Quantum free energy of a curved valley at T = 1

With ħ and Boltzmann's constant 1, H = (p_x² + p_y²)/2 + V on the whole plane, and V = (1/2)x² + 2y² + (1/8)(x² − (1/2)y)². Bound F = −T ln Z, where Z = tr e^(−H/T).

Bounds are rounded outwards (lower ones down, upper ones up), and the gaps between them come from the printed numbers, unless stated otherwise.

Expanded, V = (1/8)x⁴ − (1/8)x²y + (1/2)x² + (65/32)y².

Take a Gaussian state centred at 0 with covariances [2/3, 0; 0, 1/3] in position and [8/7, 0; 0, 9/7] in momentum. By Wick, ⟨x⁴⟩ = 4/3, ⟨x²y⟩ = 0, ⟨x²⟩ = 2/3 and ⟨y²⟩ = 1/3, so ⟨H⟩ = 17/14 + 1/6 + 1/3 + 65/96 = 1607/672. The covariances' product has eigenvalues (n + ½)² = 3/7, 16/21, and those Bose occupations give the entropy S = Σ[(n + 1)ln(n + 1) − n ln n] ≈ 1.2576. Any state has ⟨H⟩ − TS ≥ F (Gibbs–Bogoliubov), so F ≤ 1.1338.

Oscillator states |n,m⟩ of frequencies 3/2 and 2 have ⟨H⟩ = (1/12)n² + (7/6)n + (129/64)m + 611/384, whose lowest values are 1.591, 2.841, 3.607, 4.258, 4.857, 5.622. By Peierls's inequality their Boltzmann factors sum to at most Z, so all those with n, m ≤ 17 together give F ≤ 1.1311.

From below, V = (3/4)x² + 2y² − (1/8)y − 1/8 + P with P = (1/8)(x² − (1/2)y − 1)² ≥ 0. Dropping P lowers every level, and leaves a harmonic well with floor −65/512 at (0, 1/32) and ω² = 3/2, 4. The floor plus Σ T ln(2 sinh(ω/2T)), about −0.1270 + 0.2645 + 0.8546, gives F ≥ 0.9921.

Golden–Thompson, tr e^(A+B) ≤ tr e^A e^B, puts F above its classical value: Z ≤ (T/2π) ∫e^(−V/T). The first factor is 0.159155, and interval arithmetic puts the integral at most 2.61843, so F ≥ 0.8753.

Jensen's inequality for paths about their centroid (Feynman–Hibbs) smears V with variance 1/(12T) = 1/12 into (1/8)x⁴ − (1/8)x²y + (9/16)x² + (65/32)y² − (1/96)y + 41/192. The same formula then bounds Z from below, with an integral of at least 2.0416, so F ≤ 1.1242.

Another split, picked for its gap in a larger basis, is V = 2x² + 2y² − (3/4)y − 9/2 + P with P = (1/8)(x² − (1/2)y − 6)². Now keep P, and let Π project on the harmonic well's states of few quanta. The levels of ΠHΠ bound F from above. Replacing P by the smaller PΠ(ΠPΠ)⁻¹ΠP (Bazley–Fox) bounds it from below, and changes only finitely many harmonic levels, so the rest sum exactly. Gaps are relative to the estimated mean energy above V's minimum, Δ ≈ 2.34.
quanta | states | F ≥ | F ≤ | gap/Δ | time
1 | 3 | −0.187 | 1.347 | 66% | <0.01 s
2 | 6 | 0.713 | 1.204 | 21% | <0.01 s
4 | 15 | 1.102 | 1.126 | 1.0% | <0.01 s
6 | 28 | 1.11669 | 1.11752 | 0.035% | <0.01 s
8 | 45 | 1.117048 | 1.117098 | 0.0021% | <0.01 s
12 | 91 | 1.1170590 | 1.1170594 | 1.7×10⁻⁵% | 0.02 s
With 15 states the first levels lie in [1.5781, 1.5782], [2.823, 2.829], [3.590, 3.594], [4.25, 4.27], [4.82, 4.85], [5.59, 5.62]. With the first split, 45 states would leave an unrounded gap of 0.010% of Δ. That split's harmonic bound beats the first row's lower bound.

These are the bounds on F over a range of temperatures, with each simple method's parameters chosen anew.
T | harmonic: F ≥ | classical: F ≥ | 91 states | Gaussian: F ≤ | Peierls: F ≤ | Hibbs: F ≤
2 | −0.994 | −0.858 | [−0.724, −0.723] | −0.677 | −0.700 | −0.722
1 | 0.992 | 0.875 | [1.117, 1.118] | 1.134 | 1.132 | 1.125
1/2 | 1.461 | 1.099 | [1.527, 1.528] | 1.533 | 1.532 | 1.573
1/4 | 1.524 | 0.885 | [1.576, 1.577] | 1.581 | 1.580 | 1.813